Delsarte–Yudin bounds for 50 axes on ℝP² with the flat-topped repulsion exp(−(r/0.5)⁴)

N = 50 undirected axes in ℝ³ act as classical particles. Two at an angle θ have the distance r = sin θ. The energy E sums exp(−(r/0.5)⁴) over all 1225 pairs, and E₀ is its minimum. Particles may coincide.

Bounds are rounded outwards (lower ones down, upper ones up). Gaps and the slack on the trial come from the printed bounds, and shares of the slack are rounded so that they add up.

Write exp(−(r/0.5)⁴) as f(t), with t = cos²θ. The zonal polynomials of ℝP² are P₁ = (3t − 1)/2, P₂ = (35t² − 30t + 3)/8, P₃ = (231t³ − 315t² + 105t − 5)/16, P₄ = (6435t⁴ − 12012t³ + 6930t² − 1260t + 35)/128, P₅ = (46189t⁵ − 109395t⁴ + 90090t³ − 30030t² + 3465t − 63)/256, … By the addition theorem, each structure factor S_k = 1 + (1/25) Σ_pairs P_k(t) is a sum of squares. For h = Σ c_k P_k,
E = 1250 c₀ − 25 h(1) + Σ_pairs (f − h) + 25 Σ_(k≥1) c_k S_k,
so E₀ ≥ 1250 c₀ − 25 h(1) if h ≤ f and c₁, c₂, … ≥ 0. Numerically f = 0.120 + 0.468 P₁ + 0.441 P₂ + 0.166 P₃ − 0.0597 P₄ − 0.105 P₅ − 0.0482 P₆ + … The negative P₄ term rules out h = f.

Linear programs find h, and interval arithmetic proves h ≤ f. The dual optimum (uncertified) gives a particle w partners at each contact point t, and its first negative S_k shows the least degree worth trying next.
degree | t (w) with w ≥ 0.01 | f(t) | lower bound | next S_k ≤ −0.002 (k ≤ 30) | seconds
1 | 0.32 (49) | 0.001 | 0.7 | S₂ = −17 | 0.03
2 | 0 (21.7), 0.574 (27.3) | 1×10⁻⁷, 0.055 | 37.6 | S₃ = −14 | 0.04
3 | 0.08 (27.5), 0.58 (19.1), 1 (2.4) | 1×10⁻⁶, 0.059, 1 | 88.50 | S₆ = −3.2 | 0.03
6 | 0 (3.4), 0.098 (24.7), 0.589 (18.5), 1 (2.3) | 1×10⁻⁷, 2×10⁻⁶, 0.067, 1 | 89.32 | S₇ = −1.6 | 0.03
8 | 0.053 (16.2), 0.138 (12.4), 0.596 (18.2), 1 (2.3) | 6×10⁻⁷, 7×10⁻⁶, 0.073, 1 | 89.80 | S₁₂ = −0.016 | 0.03
12 | 0.053 (16.2), 0.138 (12.3), 0.595 (18.2), 1 (2.3) | 6×10⁻⁷, 7×10⁻⁶, 0.072, 1 | 89.80 | S₂₀ = −1.5 | 0.04
20 | 0.049 (12.6), 0.085 (5.9), 0.144 (10.1), 0.596 (18.2), 1 (2.3) | 5×10⁻⁷, 2×10⁻⁶, 8×10⁻⁶, 0.073, 1 | 89.80 | – | 0.05

The best of 300 descents puts the particles on 15 sites, to within r = 0.02: 5 sites holding 4 and 10 sites holding 3. Between sites t runs from 2×10⁻⁵ to 0.647. Its S_k start 0.035, 0.011, 0.035, 1.8, 12, 0.51. Its verified energy gives 89.80 ≤ E₀ ≤ 92.93. Random positions average 147.41, so the correlation energy (the amount that the upper bound saves) is 54.48. Relative to the correlation energy, the gap is 169% at degree 1, 102% at 2, 8.1% at 3, 6.6% at 6, 5.7% at 8, 5.7% at 12 and 5.7% at 20.

A short certificate is exactly
h = 0.0917 + 0.364 P₁ + 0.354 P₂ + 0.148 P₃ + 0.027 P₆ + 0.015 P₇,
with h ≤ f proved on 11 subintervals. It has h(1) = 0.9997 against f(1) = 1, so E₀ ≥ 89.63. Its slack on the trial is 3.30. From unrounded values, the S_k supply 28.6% of that, including S₁ (9.6%), S₂ (2.8%), S₃ (3.9%) and S₆ (10.4%). The table shares out the rest, assigning the trial's pairs to the nearest local minimum of f − h.
t | P₁, P₂, P₃, P₆, P₇ | f | h | pairs | share of slack
0.045 | −0.433, 0.215, −0.056, −0.204, 0.212 | 5×10⁻⁷ | −0.0002 | 379 | 3.7%
0.145 | −0.283, −0.077, 0.269, 0.041, −0.178 | 8×10⁻⁶ | −4×10⁻⁵ | 312 | 3.2%
0.596 | 0.394, −0.306, −0.338, 0.012, −0.256 | 0.0734 | 0.0733 | 474 | 63.9%
1 | 1, 1, 1, 1, 1 | 1.0000 | 0.9997 | 60 | 0.6%

The same h gives E₀ ≥ 0.04585N² − 0.49985N for every N.
N | lower | trial's sites × occupancy | upper
48 | 81.64 | 4×4 + 10×3 + 1×2 | 84.91
49 | 85.59 | 5×4 + 9×3 + 1×2 | 88.92
50 | 89.63 | 5×4 + 10×3 | 92.93
51 | 93.76 | 6×4 + 9×3 | 97.17
52 | 97.98 | 1×5 + 7×4 + 5×3 + 2×2 | 102.52

Must particles come close? If all pairs have r ≥ r₀, h ≤ f is only needed there, and degree 30 gives E ≥ 89.94 for r₀ = 0.02, E ≥ 90.97 for r₀ = 0.05 and E ≥ 94.85 for r₀ = 0.1. The last exceeds the upper bound, so every ground state has a pair with r < 0.1.